Bounds on the magnetization curve of the spin-1/2 Heisenberg antiferromagnet on the Kekulé honeycomb lattice, J = (1, 1/2)

Spins 1/2 sit on the infinite Kekulé honeycomb lattice. Its 2D cell has six sites (A1 to A6), and A6(0,−1) is A6 shifted by (0,−1) cells. Each cell's nine bonds form two symmetry classes:
class 1, J₁ = 1: A1–A2, A1–A4, A2–A3, A3–A6, A4–A5, A5–A6 (making hexagons)
class 2, J₂ = 1/2: A1–A6(0,−1), A2–A5(1,−1), A3–A4(1,0) (making dimers)
H = Σ J Sᵢ·Sⱼ − h Σ Sᶻᵢ counts each bond once, with ħ = 1. Bound the ground-state energy per site e at every h ≥ 0, and the field h* at which all spins become polarized.

Decimal bounds and ranges are rounded outwards (lower ends down, upper ends up). Gaps and the trial energy's size come from the rounded bounds.

Let c₁, c₂ be the mean of ⟨S·S⟩ over each class, and m that of ⟨Sᶻ⟩. Then e = c₁ + (1/4)c₂ − hm. A piece with total spin T has Tᶻ ≤ T, so any rising line under its levels, plotted against T, is an operator inequality in Tᶻ. Averaged over the piece's symmetry copies, it holds for these means in any state. S₁, S₂, … are a piece's spins as listed, and a sum of spins shares its letter with its quantum number.

The bond A1–A2 has levels −3/4, 1/4 at T = 0, 1, so c₁ ≥ max[−3/4, 2m − 3/4].
The bond A1–A6(0,−1) likewise gives c₂ ≥ max[−3/4, 2m − 3/4].
(a) On the three-arm star {A1, A2, A4, A6(0,−1)}, K = S₂+S₃+S₄ and T = S₁+K give S₁·K = (1/2)T(T+1) − (1/2)K(K+1) − 3/8. Its lowest level for each T is −3/4, −5/4, 3/4 at T = 0, 1, 2, and Tᶻ averages to 4m. So
  2c₁ + c₂ ≥ max[−5/4, 8m − 13/4].
(b) On the two-arm star {A1, A2, A4}, K = S₂+S₃ and T = S₁+K give S₁·K = (1/2)T(T+1) − (1/2)K(K+1) − 3/8. Its lowest level for each T is −1, 1/2 at T = 1/2, 3/2, and Tᶻ averages to 3m. So
  2c₁ ≥ max[−1, (9/2)m − 7/4].

Minimizing e under these, with c₁ ≤ 1/4, c₂ ≤ 1/4 and |m| ≤ 1/2, gives a broken line:
h | optimal c₁, c₂ | optimal m | e ≥
0 to 1 | −1/2, −1/4 | 1/8 | −9/16 − (1/8)h
1 to 5/2 | −5/12, −5/12 | 1/6 | −25/48 − (1/6)h
above 5/2 | 1/4, 1/4 | 1/2 | 5/16 − (1/2)h
As e is concave in h, and its slope is at least −1/2, only the corners need proof, each by a positive combination of the inequalities:
  h = 0: e = (1/4)(2c₁ + c₂) + (1/2)c₁ ≥ −5/16 − 1/4 = −9/16
  h = 1: e = (1/2)(c₁ − 2m) + (1/4)(2c₁ + c₂) ≥ −3/8 − 5/16 = −11/16
  h = 5/2: e = (c₁ − 2m) + (1/4)(c₂ − 2m) ≥ −3/4 − 3/16 = −15/16

Trial states give upper bounds. In the cone state the spins have azimuth 0° at A1, 180° at A2, 0° at A3, 180° at A4, 0° at A5, 180° at A6 in every cell, and one polar angle θ. So e ≤ −(5/16) sin²θ + (5/16) cos²θ − (1/2)h cos θ, which is least at cos θ = (2/5)h, up to 1.
State 1 has A1, A3 and A5 down and the rest up: c₁ = −1/4, c₂ = −1/4 and m = 0, so e ≤ −5/16.
State 2 has all spins up: c₁ = 1/4, c₂ = 1/4 and m = 1/2, so e ≤ 5/16 − (1/2)h.

The pieces are added one at a time below. Gaps are relative to 0.312, the size of the trial energy at h = 0. The last column is what the inequalities allow once e is at most the trial energy, before that is rounded.
h | e ≥ from bonds | with (a) | with (b) | e ≤ | gap | m over its saturated value
0 | −0.938 | −0.688 | −0.563 | −0.312 (state 1) | 80% | ≤ 0.50
0.5 | −0.938 | −0.688 | −0.625 | −0.337 (cone) | 92% | ≤ 0.60
1 | −0.938 | −0.688 | −0.688 | −0.412 (cone) | 88% | ≤ 0.70
1.5 | −0.938 | −0.771 | −0.771 | −0.537 (cone) | 75% | ≤ 0.80
2 | −0.938 | −0.855 | −0.855 | −0.712 (cone) | 46% | 0.15 to 0.90

Above h = 5/2 the lower bound equals the polarized state's energy, so h* ≤ 5/2 = 2.5. The cone is lower than that state up to h = 5/2. So h* = 5/2 exactly.